Boundary terms in a cluster bound for the extended Hubbard model on a two-dimensional net with triangles, 9-rings and four sites per cell at n = 1

Spin-½ electrons move on an infinite two-dimensional lattice with sites A, B, C and D in each cell. Each cell's bonds, with the far end's cell offset in brackets, are of five types:
  α: A–C
  β: B–D
  γ: C–D, D–C(1,1)
  δ: A–B(0,1)
  ζ: C–C(1,1)
Coordination numbers are 2 for A and B, 5 for C, and 3 for D.

  H = Σ_bonds [−t T_ij + V q_i q_j] + Σ_sites (U/2) q_i²,

with T_ij = Σ_σ (c†_iσ c_jσ + h.c.) and q_i = n_i − 1. Here t = 1, V = 0.5 and U = 4. There is n = 1 electron per site, and e is the ground-state energy per site.

Take the cluster A00 B00 C00 D00 B01 C11, with sites numbered 1 to 6 in that order. Sites are named by position, so B10 is site B of cell (1,0). Which equalities between the means of equivalent operators raise its lower bound on e most, starting from equal weights?

Bounds are rounded outwards (lower ones down, upper ones up). Gaps and percentages come from the printed numbers.

Averaging a ground state over the lattice's symmetries keeps its energy and gives equivalent terms equal means. So if a cluster operator h has the same total coefficient, for each type of term, as one cell of H − μ Σ q_i, then 4e = ⟨h⟩, which is at least the lowest level λ of h over all sectors of particle number and Sᶻ. Each bound has its own best μ, and a cluster's means refer to a mixture of the lowest states of h with the right density. The cluster has the bonds α 13, β 24, γ 34 46, δ 15, ζ 36. Equal weights give
  h = −(T_13 + T_15 + T_24 + T_34 + T_36 + T_46) + 2(q_1² + q_4²) + (q_2² + q_3² + q_5² + q_6²) + 0.5(q_1 q_3 + q_1 q_5 + q_2 q_4 + q_3 q_4 + q_3 q_6 + q_4 q_6) − μ[(q_1 + q_4) + 0.5(q_2 + q_3 + q_5 + q_6)],
and e ≥ −1.1497 at μ ≈ −0.07. The largest sector has 400 states. Some of the means that should agree are (uncertified)
  q_2² 0.316, q_5² 0.259;
  q_3² 0.391, q_6² 0.367;
  T_34 0.557, T_46 0.667;
  q_2 0.175, q_5 −0.012;
  q_3 −0.072, q_6 −0.091.

Upper bounds come from trial states. Uncorrelated sites, filled at random so as to minimize just the on-site terms, have energy 0. A Hartree–Fock state (local spins up to 0.35, a net spin of 0.02 per site) gives e ≤ −0.6634. Separate strips holding 11/12 of the bonds, in matrix-product states of bond dimension 120, give e ≤ −0.7311. A gap is the distance from a lower bound to −0.7311, relative to the energy 0.7311 gained over the uncorrelated sites.

If operators F and G are equivalent in the lattice, a multiple of F − G may be added to h, and the best one forces ⟨F⟩ = ⟨G⟩. We write S_i for the spin at i, X_ij = Σ_σ (c†_iσ c_jσ + h.c.)(n_i,−σ − ½), Y_ij = Σ_σ (c†_iσ c_jσ + h.c.)(n_i,−σ − n_j,−σ)² and S_ij = ½ c†_i σ c_j + h.c. (σ being the Pauli matrices). For the five types of operator whose means disagree most, among simple ones on up to three orbitals, imposing just the most violated relation gives
  q_2 − q_5, with mean 0.187: e ≥ −1.1404;
  T_46 − T_34, with mean 0.110: e ≥ −1.1490;
  Y_46 − Y_34, with mean 0.092: e ≥ −1.1490;
  q_2² − q_5², with mean 0.057: e ≥ −1.1479;
  T_26 − T_23, with mean 0.046: e ≥ −1.1496.
Each step below makes such trials and keeps the best, reoptimizing all coefficients. An arrow is a translation, and ~ another symmetry.
step | F | G | their sites | ⟨F⟩, ⟨G⟩ before | both after | lower bound | its rise as a share of the starting gap
1 | q_2 | q_5 | B00 → B01 | 0.175, −0.012 | 0.081 | −1.1404 | 2.2%
2 | Y_46 | Y_34 | D00 C11 ~ C00 D00 | 0.397, 0.260 | 0.318 | −1.1390 | 0.3%
3 | q_3² T_24 | q_6² T_24 | C00 B00 D00 ~ C11 B00 D00 | 0.606, 0.553 | 0.591 | −1.1373 | 0.4%
4 | q_3 T_46 | q_6 T_34 | C00 D00 C11 ~ C11 C00 D00 | −0.228, −0.278 | −0.251 | −1.1364 | 0.2%
5 | S_2·S_46 | S_2·S_34 | B00 D00 C11 ~ B00 C00 D00 | 0.226, 0.201 | 0.213 | −1.1361 | 0.1%
6 | Y_23 | Y_26 | B00 C00 ~ B00 C11 | −0.209, −0.233 | −0.219 | −1.1359 | 0.05%
7 | X_23 | X_26 | B00 C00 ~ B00 C11 | −0.049, −0.067 | −0.058 | −1.1356 | 0.1%
8 | q_3 T_24 | q_6 T_24 | C00 B00 D00 ~ C11 B00 D00 | −0.055, −0.116 | −0.083 | −1.1351 | 0.1%
9 | q_3² T_46 | q_6² T_34 | C00 D00 C11 ~ C11 C00 D00 | 0.237, 0.219 | 0.229 | −1.1346 | 0.1%
10 | T_46 | T_34 | D00 C11 ~ C00 D00 | 0.551, 0.540 | 0.545 | −1.1345 | 0.02%
11 | q_3 | q_6 | C00 → C11 | −0.076, −0.084 | −0.079 | −1.1343 | 0.05%

At step 3 the largest mismatch, 0.057 between q_3 T_24 and q_6 T_24, would have gained 0.0001, against 0.0017 for the one kept. Steps 2, 3, 4, 5, 6, 7, 8 and 9 bring in operators that h did not contain. Rounded to three decimals, the final certificate, at μ = −0.111, adds to h
  0.412(q_2 − q_5) + 0.065(Y_46 − Y_34) + 0.357(q_3² T_24 − q_6² T_24) + 0.088(q_3 T_46 − q_6 T_34) + 0.365(S_2·S_46 − S_2·S_34) + 0.191(Y_23 − Y_26) − 0.041(X_23 − X_26) + 0.049(q_3 T_24 − q_6 T_24) + 0.219(q_3² T_46 − q_6² T_34) + 0.193(T_46 − T_34) + 0.177(q_3 − q_6).
With 0, 1, 2, … electrons the lowest levels are about 10.56, 5.50, 1.28, −1.58, −3.46, −4.35, −4.537, −3.97, −3.04, −1.08, 1.85, 6.29, 11.44. The proved minimum gives e ≥ −4.5370/4 ≥ −1.1343.

Optimizing the weights of H's terms imposes 6 relations and gives −1.1368. Whole families, with P_ij = c†_i↑ c†_i↓ c_j↓ c_j↑ + h.c. and R_kij = c†_k↑ c†_k↓ (c_i↓ c_j↑ + c_j↓ c_i↑) + h.c., add to that:
family | more relations | lower bound | share of that gap closed
+ R_kij | 5 | −1.1348 | 0.5%
+ S_k·S_ij | 5 | −1.1350 | 0.4%
+ q_i q_j | 1 | −1.1352 | 0.4%
+ q_k S_i·S_j | 5 | −1.1352 | 0.4%
+ X_ij | 5 | −1.1354 | 0.3%
+ q_k² T_ij | 5 | −1.1355 | 0.3%
+ q_k T_ij | 5 | −1.1356 | 0.3%
+ q_k² S_i·S_j | 5 | −1.1357 | 0.3%
+ q_i q_j² | 5 | −1.1357 | 0.3%
+ T_ij | 1 | −1.1358 | 0.2%
+ Y_ij | 2 | −1.1361 | 0.2%
+ S_i·S_j | 2 | −1.1365 | 0.1%
+ q_i² q_j² | 2 | −1.1365 | 0.1%
+ the families on up to two orbitals together | 20 | −1.1335 | 0.8%
+ the families on up to three orbitals together | 51 | −1.1333 | 0.9%
The first eight families' largest mismatches at the optimized weights are R_326 −0.113 against R_623 −0.156; S_2·S_46 0.229 against S_2·S_34 0.198; q_2 q_3 −0.017 against q_2 q_6 −0.037; q_3 S_2·S_4 0.011 against q_6 S_2·S_4 0.00002; X_62 0.088 against X_32 0.059; q_4² T_23 −0.168 against q_4² T_26 −0.196; q_6 T_23 0.178 against q_3 T_26 0.154; q_6² S_2·S_4 −0.163 against q_3² S_2·S_4 −0.170.
The families P_ij and q_k q_i q_j, with three relations in all, gain next to nothing alone and have no row. The last row took 2 s from a warm start, and the eleven chosen relations reach 94% of its gain over their starting point.

The gap 0.4022 of the best bound splits among the terms of H by the difference of their uncertified means:
term | coefficient per site | mean in the bound | in the best trial state | part of the gap
q_i² on A | 0.5 | 0.2887 | 0.2092 | −0.0398
q_i² on B | 0.5 | 0.2759 | 0.2404 | −0.0178
q_i² on C | 0.5 | 0.3813 | 0.3637 | −0.0088
q_i² on D | 0.5 | 0.3048 | 0.3091 | 0.0022
T_ij on α bonds | −0.25 | 0.6948 | 0.3491 | 0.0864
q_i q_j on α bonds | 0.125 | −0.0561 | −0.0295 | 0.0033
T_ij on β bonds | −0.25 | 1.6098 | 0.7656 | 0.2111
q_i q_j on β bonds | 0.125 | −0.2113 | −0.0654 | 0.0182
T_ij on γ bonds | −0.5 | 0.5420 | 0.9245 | −0.1913
q_i q_j on γ bonds | 0.25 | −0.0472 | −0.0806 | −0.0084
T_ij on δ bonds | −0.25 | 1.5998 | 1.3632 | 0.0592
q_i q_j on δ bonds | 0.125 | −0.2195 | −0.1449 | 0.0093
T_ij on ζ bonds | −0.25 | 1.6297 | 0.6211 | 0.2522
q_i q_j on ζ bonds | 0.125 | −0.2516 | −0.0424 | 0.0262
These approximate parts add up to 0.4020.

Result: −1.1333 ≤ e ≤ −0.7311, a gap of 55%. The lower bound comes from adding the families on up to three orbitals together, by a separate certificate that is not shown. The best mean-field energy found, −0.6634, is too high by 0.0677 to 0.4699.